# A lower bound from sets of anticommuting Pauli strings: 3 electrons in 3 orbitals of the aminoxyl radical with its N–H4 bond stretched to 2.35 Å

The aminoxyl radical (H₂NO, SMILES N[O]), with its N–H4 bond stretched from 1.02 to 2.35 Å. Bond lengths in Å: N–O 1.28. We keep 3 electrons in 3 atom-centred combinations of ROHF/cc-pVDZ orbitals of the doublet, and freeze the other 14. They are 1 = p(N), 2 = p(O), 3 = s(H4). Only the Coulomb integrals (pp|qq) are kept, and the mean field of the others is included in h.

H = Σ h_pq E_pq + ½ Σ (pq|rs) (E_pq E_rs − δ_qr E_ps), where E_pq = a†_p↑ a_q↑ + a†_p↓ a_q↓. It is defined by these rounded integrals, in units of 5 millihartree, with h_pq = h_qp and (pq|rs) = (qp|rs) = (rs|pq). Any others are zero.
h11 = −225, h22 = −248, h33 = −169, h12 = −28, h13 = 3, h23 = −1
(11|11) = 146, (11|22) = 75, (11|33) = 45, (22|22) = 160, (22|33) = 34, (33|33) = 124

Proved bounds are rounded outwards, and the gaps between them come from the printed numbers. Means, estimates and other approximate numbers below are rounded one at a time, so a list of them can miss its exact total in the last digit, and one that shows as zero may just be small. The bounds and gains that are used to compare choices come from unrounded coefficients, so a proof with rounded ones can differ from them. Choices that are combined are tuned again together, so their gains do not simply add.

The aim is to bound the lowest energy E with two up and one down electron from below, mainly by using which terms of H anticommute.

## Pauli strings

Give each spin orbital a qubit, and write a string as its 3 up qubits, a dot and its 3 down qubits. The Jordan–Wigner mapping turns an occupation into (1 − Z)/2, and a hop a†_p a_q + a†_q a_p into (XZ…ZX + YZ…ZY)/2, running from p to q. With fixed numbers of up and down electrons, exchanging X and Y in a half that has an even number of each, as all of ours do, leaves a string's mean unchanged. So we may add up the coefficients of such equivalent strings, and later use whichever of them is convenient. Then E is the mean, in the ground state, of
−380.5 + 16 ZII·III + 29.5 IZI·III + 14 IIZ·III + 16 III·ZII + 29.5 III·IZI + 14 III·IIZ + 18.75 ZZI·III + 11.25 ZIZ·III + 36.5 ZII·ZII + 18.75 ZII·IZI + 11.25 ZII·IIZ + 8.5 IZZ·III + 18.75 IZI·ZII + 40 IZI·IZI + 8.5 IZI·IIZ + 11.25 IIZ·ZII + 8.5 IIZ·IZI + 31 IIZ·IIZ + 18.75 III·ZZI + 11.25 III·ZIZ + 8.5 III·IZZ − 28 XXI·III + 3 XZX·III − IXX·III − 28 III·XXI + 3 III·XZX − III·IXX

Each string P has P² = 1, so 1 ± P = (1 ± P)²/2 is a square. Bounding every string by itself gives E ≥ −380.5 − 444.5 = −825.

## A trial state

H is small enough to diagonalize numerically, so we use the ground state and its energy to choose a short trial state, allowing up to nine configurations and 36 determinants in all. For an upper bound, mix these configurations, where |02↑⟩ means a†_2↑ a†_2↓ a†_3↑ acting on the vacuum, and so on:
φ1 = |↑↓↑⟩ − |↓↑↑⟩
φ2 = |02↑⟩
φ3 = |20↑⟩
The determinant |↑↓↑⟩ has the energy −225 − 248 − 169 + 75 + 45 + 34 = −488. By the Slater–Condon rules, the lower triangle of ⟨φi|H + 488|φj⟩ is
φ1: 0
φ2: −56, 51
φ3: −56, 0, 105
Take ψ = 10 φ1 + 7 φ2 + 4 φ3. Then ⟨ψ|H + 488|ψ⟩ = −8141 and ⟨ψ|ψ⟩ = 265, so E ≤ −488 − 8141/265 ≤ −518.72.

## Using the numbers of electrons

A term c P wastes |c| + c ⟨P⟩, which we work out, like the later slacks and sums of squares, from unrounded means. In ψ, the strings with only Z waste about 288.8, because they can't all take their best signs at once, and the others waste 17.5. But the numbers of electrons are fixed, so
M↑ = 1 + ZII·III + IZI·III + IIZ·III
M↓ = −1 + III·ZII + III·IZI + III·IIZ
are zero. So we can add ½ (M B + B M) for any B, which is the product M B without the pairs of strings that anticommute. Each string in B adds its coefficient to all its products with a single Z, so it can reduce several of them at once. We can also subtract a product (1 ± P)(1 ± P′) of commuting strings, which is a square, and wastes little if one factor nearly vanishes in ψ. We let B have a constant, each single Z and each hop with a nonzero (pq|rr), and allow every product in which P and P′ are single Z, or are ZZ that share a Z. We expect good multiples to cancel the strings whose signs are wrong for ψ, and to leave large ones with the right sign, as the next step will need those. To find the multiples, we don't use ψ, but look ahead, and tune them for a high bound together with sets of anticommuting strings of any size, with a small penalty on the products. We keep those multiples throughout, though others may suit single strings or pairs better. With multiples that were tuned numerically, together with anticommuting sets, adding
M↑ (−11 − 10.75 ZII·III − 8 IZI·III − 0.5 IIZ·III − 15.75 III·ZII − 13 III·IZI − 5.5 III·IIZ) + M↓ (−10 − 5.75 ZII·III − 3 IZI·III + 2.5 IIZ·III − 9.75 III·ZII − 7 III·IZI − 1.5 III·IIZ)
and subtracting
13.5(1 + IZI·III)(1 + III·IZI) + 2(1 − IIZ·ZII)(1 − IIZ·IZI)
leaves the constant −434.5 and these strings.

| string | coefficient | mean in ψ |
| --- | --- | --- |
| ZII·ZII | 15 | −0.51 |
| IZI·IZI | 10.5 | −0.51 |
| IIZ·IIZ | 28 | −1.00 |
| XXI·III | −28 | 0.83 |
| XZX·III | 3 | 0.00 |
| IXX·III | −1 | 0.00 |
| III·XXI | −28 | 0.83 |
| III·XZX | 3 | 0.00 |
| III·IXX | −1 | 0.00 |

The products waste about 3.3. Now the strings with only Z waste about 12.5 and the others 17.5, and bounding each by itself gives E ≥ −434.5 − 117.5 = −552.

## Pairs of anticommuting strings

Two strings anticommute when the number of places at which they have different letters, neither of them I, is odd. If all the strings in A = Σ c P anticommute with each other, their cross terms cancel and A² = Σ c². So for any r ≥ √(Σ c²), r + A ≥ (r + A)²/2r ≥ 0, and the whole set costs r in place of Σ |c|. We take r to be that root, rounded up. A small term x that joins a large term z then adds only about x²/2z. So we expect a string whose mean is small to do best with a partner that is large and already has the right sign. A large string can be divided among several sets, and it is best divided in proportion to the sizes of its partners.

Searching numerically through the 18 inequivalent pairs for the best bound, and then dropping any that add little, gives these.

| set | r | slack in ψ |
| --- | --- | --- |
| 10.5 IZI·IZI − 28 XXI·III | 29.91 | 1.32 |
| 10.5 IIZ·IIZ + 3 XZX·III | 10.93 | 0.43 |
| 3.5 IIZ·IIZ − IXX·III | 3.65 | 0.15 |
| 15 ZII·ZII − 28 III·XXI | 31.77 | 0.88 |
| 10.5 IIZ·IIZ + 3 III·XZX | 10.93 | 0.43 |
| 3.5 IIZ·IIZ − III·IXX | 3.65 | 0.15 |

Hence E ≥ −434.5 − 29.91 − 10.93 − 3.65 − 31.77 − 10.93 − 3.65 = −525.34.

## Larger sets

The same square shows that the means of anticommuting strings obey the uncertainty relation Σ ⟨P⟩² ≤ 1. The bound above, with its best shares, would be reached if each string had the mean −c/r of its set, or ±1 outside any set. A larger set can help only if those means break the relation. Repeat the numerical search, with sets of any size. Its result includes four larger sets. The table has the three with the largest r, and for comparison three random sets, cut to their three largest strings. The last column is what each would add alone to the pairs' bound (computed, not proved).

| source | strings | means that reach the bound | their sum of squares | the same sum in ψ | gain |
| --- | --- | --- | --- | --- | --- |
| the search | ZII·ZII, XXI·III, XZX·III | −0.47, 0.94, −0.27 | 1.18 | 0.95 | 0.3 |
| the search | IZI·IZI, III·XXI, III·IYY | −0.35, 0.88, 0.27 | 0.98 | 0.95 | 0.0 |
| the search | IIZ·IIZ, III·XZX, III·IXX | −0.96, −0.27, 0.27 | 1.08 | 1.00 | 0.2 |
| random | ZII·ZII, III·XXI, III·XZX | −0.47, 0.88, −0.27 | 1.08 | 0.95 | 0.5 |
| random | IZI·IZI, XXI·III, IYY·III | −0.35, 0.94, 0.27 | 1.08 | 0.95 | 0.2 |
| random | IIZ·IIZ, XZX·III, IXX·III | −0.96, −0.27, 0.27 | 1.08 | 1.00 | 0.2 |

In full, that search gives these sets.

| set | r | slack in ψ |
| --- | --- | --- |
| 15 ZII·ZII − 28 XXI·III + 2.4 XZX·III | 31.86 | 0.97 |
| 7.8 IIZ·IIZ + 0.6 XZX·III − IXX·III | 7.89 | 0.09 |
| 20.2 IIZ·IIZ + 3 III·XZX − 0.4 III·IXX | 20.43 | 0.23 |
| 10.5 IZI·IZI − 28 III·XXI − 0.6 III·IYY | 29.92 | 1.33 |

Hence E ≥ −434.5 − 31.86 − 7.89 − 20.43 − 29.92 = −524.6.

## Result

So −524.60 ≤ E ≤ −518.72 is proved for this Hamiltonian. The window is 5.88 wide (about 29 millihartree). Diagonalizing in floating point gives E ≈ −518.85, which isn't part of the proof.

# The same method for 5 electrons in 4 orbitals of the radical [CH2]CCN with its C3–N bond stretched to 2.70 Å

The radical C₃H₈N (SMILES [CH2]CCN, with its heavy atoms numbered from the left), with its C3–N bond stretched from 1.44 to 2.70 Å. We keep 5 electrons in 4 atom-centred combinations of ROHF/6-31G orbitals of the doublet, and freeze the other 28. They are 1 = p(C3→N), 2 = p(N→C3), 3 = sp(N), 4 = p(C1). Only the Coulomb integrals (pp|qq) and the larger exchange integrals (pq|pq) are kept, and the mean field of the others is included in h. Off-diagonal elements of h that are smaller than 20 millihartree are dropped.

H = Σ h_pq E_pq + ½ Σ (pq|rs) (E_pq E_rs − δ_qr E_ps), where E_pq = a†_p↑ a_q↑ + a†_p↓ a_q↓. It is defined by these rounded integrals, in units of 10 millihartree, with h_pq = h_qp and (pq|rs) = (qp|rs) = (rs|pq). Any others are zero.
h11 = −127, h22 = −200, h33 = −220, h44 = −89, h12 = −8, h13 = −4, h14 = −4, h23 = −5
(11|11) = 60, (11|22) = 26, (11|33) = 23, (11|44) = 20, (22|22) = 66, (22|33) = 58, (22|44) = 12, (33|33) = 76, (33|44) = 10, (44|44) = 54
(23|23) = 6

The aim is to bound the lowest energy E with three up and two down electrons from below, mainly by using which terms of H anticommute.

## Pauli strings

Give each spin orbital a qubit, and write a string as its 4 up qubits, a dot and its 4 down qubits. With fixed numbers of up and down electrons, exchanging X and Y in a half that has an even number of each, as all of ours do, leaves a string's mean unchanged. So we may add up the coefficients of such equivalent strings, and later use whichever of them is convenient. Then E is the mean, in the ground state, of
−426 + 14 ZIII·IIII + 37 IZII·IIII + 47 IIZI·IIII + 10 IIIZ·IIII + 14 IIII·ZIII + 37 IIII·IZII + 47 IIII·IIZI + 10 IIII·IIIZ + 6.5 ZZII·IIII + 5.75 ZIZI·IIII + 5 ZIIZ·IIII + 15 ZIII·ZIII + 6.5 ZIII·IZII + 5.75 ZIII·IIZI + 5 ZIII·IIIZ + 13 IZZI·IIII + 3 IZIZ·IIII + 6.5 IZII·ZIII + 16.5 IZII·IZII + 14.5 IZII·IIZI + 3 IZII·IIIZ + 2.5 IIZZ·IIII + 5.75 IIZI·ZIII + 14.5 IIZI·IZII + 19 IIZI·IIZI + 2.5 IIZI·IIIZ + 5 IIIZ·ZIII + 3 IIIZ·IZII + 2.5 IIIZ·IIZI + 13.5 IIIZ·IIIZ + 6.5 IIII·ZZII + 5.75 IIII·ZIZI + 5 IIII·ZIIZ + 13 IIII·IZZI + 3 IIII·IZIZ + 2.5 IIII·IIZZ − 8 XXII·IIII − 4 XZXI·IIII − 4 XZZX·IIII − 5 IXXI·IIII − 8 IIII·XXII − 4 IIII·XZXI − 4 IIII·XZZX − 5 IIII·IXXI + 6 IXXI·IXXI

Bounding every string by itself gives E ≥ −426 − 474 = −900.

## A trial state

H is small enough to diagonalize numerically, so we use the ground state and its energy to choose a short trial state, allowing up to nine configurations and 36 determinants in all. For an upper bound, mix these configurations, where |↑↓2↑⟩ means a†_1↑ a†_2↓ a†_3↑ a†_3↓ a†_4↑ acting on the vacuum, and so on:
φ1 = |↑↓2↑⟩ − |↓↑2↑⟩
φ2 = |022↑⟩
φ3 = |202↑⟩
φ4 = |↑2↑↓⟩ + |↑2↓↑⟩ − 2|↓2↑↑⟩
φ5 = |0↑22⟩
φ6 = |2↑20⟩
φ7 = |↑220⟩
φ8 = |2↑↑↓⟩ − 2|2↑↓↑⟩ + |2↓↑↑⟩
φ9 = |220↑⟩
The determinant |↑↓2↑⟩ has the energy −127 − 200 − 2·220 − 89 + 76 + 26 + 2·23 + 20 + 2·58 + 12 + 2·10 − 6 = −546. By the Slater–Condon rules, the lower triangle of ⟨φi|H + 546|φj⟩ is
φ1: 0
φ2: −16, 23
φ3: −16, 0, 51
φ4: 15, −12, 0, 90
φ5: 4, 0, 0, 0, 32
φ6: 4, 0, 0, 0, 0, 42
φ7: 0, −4, 0, 0, 0, 8, 39
φ8: −12, 0, 15, −24, 0, 0, 0, 384
φ9: 0, 0, 6, −12, 0, 0, 0, 15, 97
Take ψ = 50 φ1 + 26 φ2 + 14 φ3 − 3 φ4 − 5 φ5 − 5 φ6 + 3 φ7 + φ8 − φ9. Then ⟨ψ|H + 546|ψ⟩ = −43362 and ⟨ψ|ψ⟩ = 5992, so E ≤ −546 − 43362/5992 ≤ −553.23.

## Using the numbers of electrons

A term c P wastes |c| + c ⟨P⟩, which we work out, like the later slacks and sums of squares, from unrounded means. In ψ, the strings with only Z waste about 310.8, because they can't all take their best signs at once, and the others waste 35.9. But the numbers of electrons are fixed, so
M↑ = 2 + ZIII·IIII + IZII·IIII + IIZI·IIII + IIIZ·IIII
M↓ = IIII·ZIII + IIII·IZII + IIII·IIZI + IIII·IIIZ
are zero. So we can add ½ (M B + B M) for any B, which is the product M B without the pairs of strings that anticommute. With multiples that were tuned numerically, together with anticommuting sets, adding
M↑ (−17.5 + 0.5 ZIII·IIII − 6.75 IZII·IIII − 6.25 IIZI·IIII + 3.75 IIIZ·IIII − 3.25 IIII·ZIII − 10.5 IIII·IZII − 9.25 IIII·IIZI) + M↓ (−10 + 2.75 ZIII·IIII − 3 IZII·IIII − 2.5 IIZI·IIII − 3.25 IIII·ZIII − 3 IIII·IZII − 2.5 IIII·IIZI)
and subtracting
2.5(1 − ZIII·IIII)(1 − IIII·ZIII) + 3(1 + IZII·IIII)(1 + IIII·IZII) + 2.25(1 + IZII·IIII)(1 + IIII·IIZI) + 1.5(1 + IIZI·IIII)(1 + IIII·IZII) + 7.25(1 + IIZI·IIII)(1 + IIII·IIZI) + 1.5(1 + IIII·IZII)(1 + IIII·IIZI) + 0.25(1 + ZZII·IIII)(1 + ZIII·ZIII) + 0.75(1 + ZIIZ·IIII)(1 − ZIII·IZII) + 0.75(1 + ZIIZ·IIII)(1 − ZIII·IIZI) + 7.75(1 + ZIIZ·IIII)(1 + ZIII·IIIZ) + 1.75(1 + IIIZ·ZIII)(1 + IIIZ·IIIZ) + 6(1 − IIIZ·IZII)(1 − IIIZ·IIZI)
leaves the constant −513.75 and these strings.

| string | coefficient | mean in ψ |
| --- | --- | --- |
| IZII·IIII | 0.75 | −0.10 |
| IIZI·IIII | 8.25 | −1.00 |
| IIII·IIZI | 7.5 | −0.98 |
| ZIII·ZIII | 11.75 | −0.69 |
| ZIII·IZII | −0.5 | 0.69 |
| IIIZ·IZII | −0.75 | 0.08 |
| IIIZ·IIIZ | 4 | −0.98 |
| IIII·ZZII | 0.25 | −0.98 |
| XXII·IIII | −8 | 0.67 |
| XZXI·IIII | −4 | 0.01 |
| XZZX·IIII | −4 | 0.11 |
| IXXI·IIII | −5 | 0.04 |
| IIII·XXII | −8 | 0.67 |
| IIII·XZXI | −4 | −0.03 |
| IIII·XZZX | −4 | 0.08 |
| IIII·IXXI | −5 | 0.10 |
| IXXI·IXXI | 6 | 0.00 |

The products waste about 0.9. Now the strings with only Z waste about 5.4 and the others 35.9, and bounding each by itself gives E ≥ −513.75 − 81.75 = −595.5.

## Pairs of anticommuting strings

Searching numerically through the 45 inequivalent pairs for the best bound, and then dropping any that add little, gives these.

| set | r | slack in ψ |
| --- | --- | --- |
| 1.1 ZIII·ZIII − 1.1 XZXI·IIII | 1.56 | 0.79 |
| −2.7 XXII·IIII − 2.9 XZXI·IIII | 3.97 | 2.15 |
| −3.8 XXII·IIII − 4 XZZX·IIII | 5.52 | 2.55 |
| 4.75 IIZI·IIII − 5 IXXI·IIII | 6.9 | 1.97 |
| 6.85 ZIII·ZIII − 7.2 IIII·XXII | 9.94 | 0.38 |
| −0.75 IIIZ·IZII − 0.8 IIII·XXII | 1.1 | 0.50 |
| 3.8 ZIII·ZIII − 4 IIII·XZXI | 5.52 | 3.04 |
| 4 IIIZ·IIIZ − 4 IIII·XZZX | 5.66 | 1.40 |
| 7.5 IIII·IIZI − 5 IIII·IXXI | 9.02 | 1.16 |
| 3.5 IIZI·IIII + 3.7 IXXI·IXXI | 5.1 | 1.60 |
| 0.75 IZII·IIII + 0.8 IYYI·IXXI | 1.1 | 1.02 |
| −1.5 XXII·IIII + 1.5 IYYI·IXXI | 2.13 | 1.13 |

That leaves, outside any set,
−0.5 ZIII·IZII + 0.25 IIII·ZZII
whose sizes add up to 0.75, with a slack of about 0.16 in ψ.
Hence E ≥ −513.75 − 1.56 − 3.97 − 5.52 − 6.9 − 9.94 − 1.1 − 5.52 − 5.66 − 9.02 − 5.1 − 1.1 − 2.13 − 0.75 = −572.02.

## Larger sets

Repeat the numerical search, with sets of any size. Its result includes eight larger sets. The table has the three with the largest r, and for comparison four random sets, cut to their three largest strings. The last column is what each would add alone to the pairs' bound (computed, not proved).

| source | strings | means that reach the bound | their sum of squares | the same sum in ψ | gain |
| --- | --- | --- | --- | --- | --- |
| the search | ZIII·ZIII, IIII·XXII, IIII·XZXI, IIII·XZZX | −0.69, 0.72, 0.72, 0.71 | 2.02 | 0.94 | 3.3 |
| the search | ZIII·ZIII, XXII·IIII, XZXI·IIII, XZZX·IIII | −0.69, 0.69, 0.72, 0.72 | 2.00 | 0.93 | 3.5 |
| the search | IIZI·IIII, XZXI·IIII, IXXI·IIII | −0.69, 0.72, 0.72 | 1.52 | 0.99 | 1.8 |
| random | IZII·IIII, XXII·IIII, IYYI·IIII | −0.69, 0.69, 0.72 | 1.48 | 0.45 | 0.4 |
| random | IIZI·IIII, XZXI·IIII, IXXI·IXXI | −0.69, 0.72, −0.72 | 1.52 | 0.99 | 1.4 |
| random | IIIZ·IZII, IIII·XXII, IXXI·IYYI | 0.69, 0.72, −0.72 | 1.52 | 0.46 | 0.4 |
| random | IIII·ZZII, IIII·XZXI, IXXI·IXXI | −1.00, 0.72, −0.72 | 2.05 | 0.96 | 0.2 |

In full, that search gives these sets.

| set | r | slack in ψ |
| --- | --- | --- |
| 4 IIIZ·IIIZ − 1.3 XZZX·IIII | 4.21 | 0.15 |
| 5.5 ZIII·ZIII − 6.3 XXII·IIII − 1.8 XZXI·IIII − 2.7 XZZX·IIII | 8.98 | 0.68 |
| 5.95 IIZI·IIII − 1.6 XZXI·IIII − 5 IXXI·IIII | 7.94 | 1.80 |
| 6.25 ZIII·ZIII − 6.8 IIII·XXII − 2 IIII·XZXI − 4 IIII·XZZX | 10.27 | 1.13 |
| 5.9 IIII·IIZI − 1.6 IIII·XZXI − 5 IIII·IXXI | 7.9 | 1.67 |
| 2.3 IIZI·IIII − 0.6 XZXI·IIII + 2 IXXI·IXXI | 3.11 | 0.81 |
| 1.6 IIII·IIZI − 0.4 IIII·XZXI + 1.3 IXXI·IXXI | 2.1 | 0.53 |
| −0.75 IIIZ·IZII − 1.2 IIII·XXII + 1.2 IXXI·IYYI | 1.86 | 0.99 |
| 0.75 IZII·IIII − 1.7 XXII·IIII + 1.5 IYYI·IXXI | 2.39 | 1.18 |

That leaves, outside any set,
−0.5 ZIII·IZII + 0.25 IIII·ZZII
whose sizes add up to 0.75, with a slack of about 0.16 in ψ.
Hence E ≥ −513.75 − 4.21 − 8.98 − 7.94 − 10.27 − 7.9 − 3.11 − 2.1 − 1.86 − 2.39 − 0.75 = −563.26.

## Result

So −563.26 ≤ E ≤ −553.23 is proved for this Hamiltonian. The window is 10.03 wide (about 100 millihartree). Diagonalizing in floating point gives E ≈ −553.47, which isn't part of the proof.